Sturmian bounds for H₁₂¹¹⁺ as a staggered pentagonal dumbbell

Nucleus 1 (charge 1) is at (0,0,0.75); nucleus 2 (charge 1) is at (0,0,−0.75); nuclei 3–7 (charge 1) are at height z = 1.5, 1.275 from the z axis, at azimuths 0°, 72°, …, 288°; nuclei 8–12 (charge 1) are at height z = −1.5, 1.275 from the z axis, at azimuths 36°, 108°, …, 324°. They are held fixed. An electron in ℝ³, at distances r₁, …, r₁₂ from them, has H = −½Δ − 1/r₁ − … − 1/r₁₂ in atomic units. We enclose its ground energy E.

Bounds are rounded outwards (lower ones down, upper ones up), and the ratios Mv/v up for E's lower bound and down for its upper one. Gaps and percentages of −E come from the printed bounds.

The point group D₅d makes the sites within {1,2} and {3–12} equivalent. The table gives the distances Rᵢⱼ, the potential of the other charges Zⱼ, and ⟨H⟩ (rounded up) in each nucleus's own 1s orbital. Distances, overlaps and matrices are shown rounded, but used unrounded.
site | to 1,2 | to 3–12 | Σ Zⱼ/Rᵢⱼ | 1s energy
1 | 1.5 | 1.48 (×5), 2.59 (×5) | 5.98 | −5.92
3 | 1.48, 2.59 | 1.50 (×2), 2.43 (×2), 3.10 (×2), 3.64 (×2), 3.94 | 4.67 | −4.87
Site 1 gives E ≤ −5.92, and merging all 12 units of charge gives E ≥ −72.

In the inner product of −½Δ + k²/2, k/rᵢ = Σₙ Pᵢₙ/n, where Pᵢₙ projects on the n² Sturmians of shell n about site i (hydrogen orbitals, all with exponent k). So H ≥ −k²/2 exactly when K = Σ ZᵢPᵢₙ/n is at most k (Birman–Schwinger). Past shell N, replacing 1/n by 1/(N+1) raises K and gives a lower bound on E, while replacing it by 0 gives an upper bound. As Σₙ Pᵢₙ = 1, either leaves a finite matrix.

For N = 1, K ≤ 6 + ½Σ ZᵢPᵢ₁, and that sum's nonzero eigenvalues are those of Mᵢⱼ = S(Rᵢⱼ)Zⱼ, with the overlap S(R) = (1+kR)e^(−kR). For a positive v, the top one lies between the least and greatest (Mv)ᵢ/vᵢ (Collatz–Wielandt). At k = 6.6, S(1.48) = 0.00062, S(1.50) = 0.00055, S(1.5) = 0.00055 and the rest are under 0.0005. With v = 1 the greatest ratio is 1.004. So K ≤ 6 + 1.004/2 ≤ 6.6, and E ≥ −21.78.
For the upper bound, K ≥ Σ ZᵢPᵢ₁. At k = 1.95, S(1.48) = 0.217, S(1.50) = 0.211, S(1.5) = 0.211, S(2.43) = 0.051, S(2.59) = 0.039, S(3.10) = 0.017, S(3.64) = 0.0067 and S(3.94) = 0.0040. Here are M, with its columns summed over equivalent sites, and a v:
M | 1,2 | 3–12 | v | Mv/v
1 | 1.211 | 1.280 | 3 | 2.064
3 | 0.256 | 1.574 | 2 | 1.957
So K reaches 1.957 ≥ 1.95, and E ≤ −1.90125.

More shells, with k tuned, give these bounds in interval arithmetic. Only functions invariant under D₅d are needed, as the ground state is positive.
N | functions | tail 12/(N+1) | lower | upper | gap/(−E) | time
1 | 2 | 6 | −21.2 | −1.9 | 300% | 20 ms
2 | 7 | 4 | −11.1 | −3.1 | 124% | 10 ms
3 | 16 | 3 | −7.77 | −4.24 | 55% | 20 ms
4 | 30 | 12/5 | −6.87 | −5.17 | 26% | 10 ms
6 | 78 | 12/7 | −6.49 | −6.21 | 4.3% | 20 ms
8 | 162 | 4/3 | −6.455 | −6.418 | 0.57% | 40 ms
12 | 473 | 12/13 | −6.4469 | −6.4380 | 0.14% | 0.2 s
16 | 1040 | 12/17 | −6.4450 | −6.4412 | 0.059% | 1.1 s
20 | 1940 | 4/7 | −6.4444 | −6.4424 | 0.031% | 4.8 s
From N = 12 to 20 the gap falls like N^−2.9. The upper bound passes site 1's −5.92 by N = 6. An uncertified Ritz calculation in 552 Gaussians gives −6.4436.

A cut only misprices the weight beyond it. Here, uncertified, are the N = 20 trial state's weights ⟨Pᵢₙ⟩ in percent, the Gaussians' ⟨1/rᵢ⟩ = −∂E/∂Zᵢ, and the same derivative of the N = 2 lower bound.
site | n=1 | 2 | 3 | 4 | 5 | 6 | n>6 | ⟨1/rᵢ⟩ | at N=2
1 | 22.9 | 29.0 | 21.4 | 16.0 | 8.4 | 1.7 | 0.6 | 1.04 | 2.15
3 | 1.7 | 7.0 | 17.7 | 25.4 | 21.4 | 13.9 | 12.9 | 0.529 | 1.69
So ⟨−½Δ⟩ ≈ −6.444 + 2×1.04 + 10×0.529 ≈ 0.93. Cutting only some sites from 12 shells to 2 drops the lower bound from −6.447 to −10.22 for {3–12} (59% of −E) and −6.584 for {1,2} (2.1%).

Changing the charge of {1,2}, at N = 12:
charge | E
0.25 | [−5.0765, −5.0690]
0.5 | [−5.4933, −5.4867]
0.75 | [−5.9488, −5.9421]
1 | [−6.4469, −6.4380]
1.25 | [−6.990, −6.976]
1.5 | [−7.580, −7.556]
E is concave in it, with slope −2⟨1/r₁⟩. So the chords from 1 to 0.75 and 1.25 prove 0.97 ≤ ⟨1/r₁⟩ ≤ 1.11.